A lower bound on the ²P° energy of Co²⁴⁺, starting from three moments of the distance between electrons

In Co²⁴⁺, N = 3 electrons move around a fixed nucleus of charge Z = 27. In atomic units their nonrelativistic Hamiltonian is H = Σ h_i + Σ 1/r_ij, with h = −½∇² − Z/r and the second sum over the 3 pairs. We bound E, the lowest energy with total spin S = 1/2, orbital angular momentum L = 1 and odd parity, in the continuum and not just in a basis set. H conserves those and the z components of S and L, so we fix them all. States and levels of H always mean those of this sector. Working is shown rounded, but the final bounds have been verified in interval arithmetic from the exact integrals. Bounds on E are rounded outwards, and the windows between them come from the printed numbers. Some other working uses unrounded values, so its last digits may not match, and a number printed as zero may only be small.

Shells and pairs
The levels of h are −Z²/2n², which is −364.5 for the K shell (1s) and −91.125 for the L shell (2s and 2p). Call everything orthogonal to them external, or X. There h ≥ −Z²/18 = −40.50. The lowest occupation of the shells is K²L, with a one-electron energy of −(9/8)Z² = −820.125. Its only ²P° term comes from the configuration 1s² 2p.

The mean of any function of r₁₂ in a pair state is a combination of the direct and exchange radial integrals F^k and G^k of its k-th Legendre component. For Z = 1 these are:
integral | r₁₂ | 1/r₁₂ | 1/r₁₂²
F⁰(1s,1s) | 35/16 | 5/8 | 2/3
F⁰(1s,2p) | 2549/486 | 59/243 | 0.08833
G¹(1s,2p) | −896/2187 | 112/2187 | 256/3645

They scale as 1/Z, Z and Z². Here are the pair states at Z = 27, with the mean number of pairs that the ²P° term has in each.
pair | number | integrals | ⟨r₁₂⟩ | ⟨1/r₁₂⟩ | ⟨1/r₁₂²⟩
1s² ¹S | 1 | F⁰ | 0.08102 | 16.88 | 486.0
1s2p ¹P° | 1/2 | F⁰ + (1/3)G¹ | 0.1892 | 7.016 | 81.46
1s2p ³P° | 3/2 | F⁰ − (1/3)G¹ | 0.1993 | 6.095 | 47.33

The upper bound
Summed over the pairs, the repulsion is 16.88 + (1/2)·7.016 + (3/2)·6.095 = 29.53, so the hydrogenic state has the energy −790.60. With Z − q in place of Z in its orbitals, it has −(9/8)(Z² − q²) + 1.094(Z − q). That is least at q = 0.486, and gives E ≤ −790.86. Hydrogenic orbitals with the separate charges 26.7 for 1s and 25.4 for 2p give E ≤ −791.04.

A first lower bound
Bazley's inequality says that 1/r₁₂ ≥ Π(Π r₁₂ Π)⁻¹Π for any projector Π on pair states. For each pair we may choose Π according to where the other electrons are, since that commutes with everything that acts on the pair. Take Π to project on the KK or KL pair states, whichever makes the number of K electrons 2, and Π = 0 if neither does. The resulting Hamiltonian conserves the occupation of the shells. With two K electrons, each pair within the K and L shells keeps a repulsion of 1/⟨r₁₂⟩. All other pairs keep nothing.

In K²L the repulsion kept is 12.34 + (1/2)·5.286 + (3/2)·5.017 = 22.51, which gives an energy of −797.61. Each other occupation that occurs in the sector has a floor under its energy.
occupation | one-electron energy ≥ | lowest term | repulsion kept | floor
K²X | −769.50 | 1s² ¹S | 12.34 | −757.16
KL² | −546.75 | – | 0 | −546.75
KLX | −496.12 | – | 0 | −496.12
KX² | −445.50 | – | 0 | −445.50
L³ | −273.38 | – | 0 | −273.38
L²X | −222.75 | – | 0 | −222.75
LX² | −172.12 | – | 0 | −172.12
The only remaining occupation that symmetry doesn't rule out is X³, with a floor of −121.50.
Every floor is higher, so E ≥ −797.62.

Spending the spare energy
The other occupations have energy to spare, and we can trade it for more repulsion in the lowest one. Write V = 1/r₁₂, W = Π(Π r₁₂ Π)⁻¹Π and Q = 1 − Π. Bazley's inequality loses Δ = ΠVΠ − W. For any operator Y, expanding (1 − r₁₂Y)†V(1 − r₁₂Y) ≥ 0 gives V ≥ Y + Y† − Y†r₁₂Y. With Y = (1 − τ)W + τVΠ, that is V ≥ ΠVΠ − (1 − τ)²Δ + τ(QVΠ + ΠVQ). The last term takes the pair out of Π, and we remove it by completing a square with any κ > 0:
V ≥ ΠVΠ − (1 − τ)²Δ − τ²σ²/κ − κQ, where σ² = ΠV²Π − (ΠVΠ)².
The best τ is Δκ/(Δκ + σ²), which recovers τΔ. In return, a pair that is outside Π now attracts with strength κ. We use this only where the other electrons' shells are those of K²L less a pair in Π, with its own κ and τ for KK and KL pairs, and keep Bazley's inequality elsewhere.

For example, 1s2p ³P° has Δ = 6.095 − 1/0.1993 = 1.08 and σ² = 47.33 − 6.095² = 10.2. For small κ a class of pairs recovers about κΔ²/σ². Q can be divided as well. Let a pair with both electrons external pay κ′ in place of κ. If σ′² is the share of σ² that comes from such states, then σ²/κ becomes (σ² − σ′²)/κ + σ′²/κ′. Finding σ′² takes further exact integrals, beyond the three moments. Summed over the pairs:
pairs | Δ | σ² | σ′² | Δ²/σ²
KK | 4.53 | 201 | 140 | 0.10
KL | 2.48 | 31.4 | 11.7 | 0.20

Each other occupation pays for every pair whose removal leaves the same shells as removing a pair from K²L. Its spare energy, the height of its floor above −797.61, has to cover both that payment and the gain in the bound.
occupation | spare energy | payment
K²X | 40.46 | 2κ_KL
KL² | 250.9 | 2κ_KK + κ_KL
KLX | 301.5 | κ_KK + κ_KL
KX² | 352.1 | κ′_KL
L³ | 524.2 | 3κ_KK
L²X | 574.9 | 2κ_KK
LX² | 625.5 | κ′_KK

The occupation with the least to spare for each payment is K²X. A unit of its spare energy buys at first 0.20/2 = 0.098 from KL pairs, if κ′ = κ. It pays nothing for KK pairs, so only the other occupations limit κ_KK. We optimize the prices in several forms, to two digits, and note which occupation has the least left over.
form | κ_KK | κ_KL | κ′_KK | κ′_KL | least left over | gain
all equal | 18 | 18 | 18 | 18 | K²X | 2.76
only KK pairs | 120 | 0 | 120 | 0 | KL² | 3.31
only KL pairs | 0 | 19 | 0 | 19 | K²X | 1.49
κ′ = κ in each class | 110 | 17 | 110 | 17 | K²X | 4.65
all free | 110 | 17 | 610 | 340 | K²X | 5.54

The proof
KK pairs: σ²/κ is 61.6/110 + 140/610 = 0.789, so take τ = 0.85 ≈ 4.53/(4.53 + 0.789). The loss is 0.15²·4.53 + 0.85²·0.789 = 0.672.
KL pairs: σ²/κ is 19.7/17 + 11.7/340 = 1.19, so take τ = 0.68 ≈ 2.48/(2.48 + 1.19). The loss is 0.32²·2.48 + 0.68²·1.19 = 0.806.
So K²L keeps a repulsion of 29.53 − 1.48 = 28.05, for an energy of −792.08. After paying, the lowest other floors are −757.16 − 2·17 = −791.16 for K²X, −445.50 − 340 = −785.50 for KX² and −546.75 − 2·110 − 17 = −783.75 for KL².

Result
−792.08 ≤ E ≤ −791.04. The window of 1.04 is 3.5% of the hydrogenic state's repulsion, where Bazley's inequality alone left 6.58. For comparison, the hydrogenic 1s² 2s ²S has a repulsion of 1.023Z, so with q = 0.455 its energy is at most −792.74. That proves that the lowest ²P° state lies at least 0.66 above the lowest ²S state.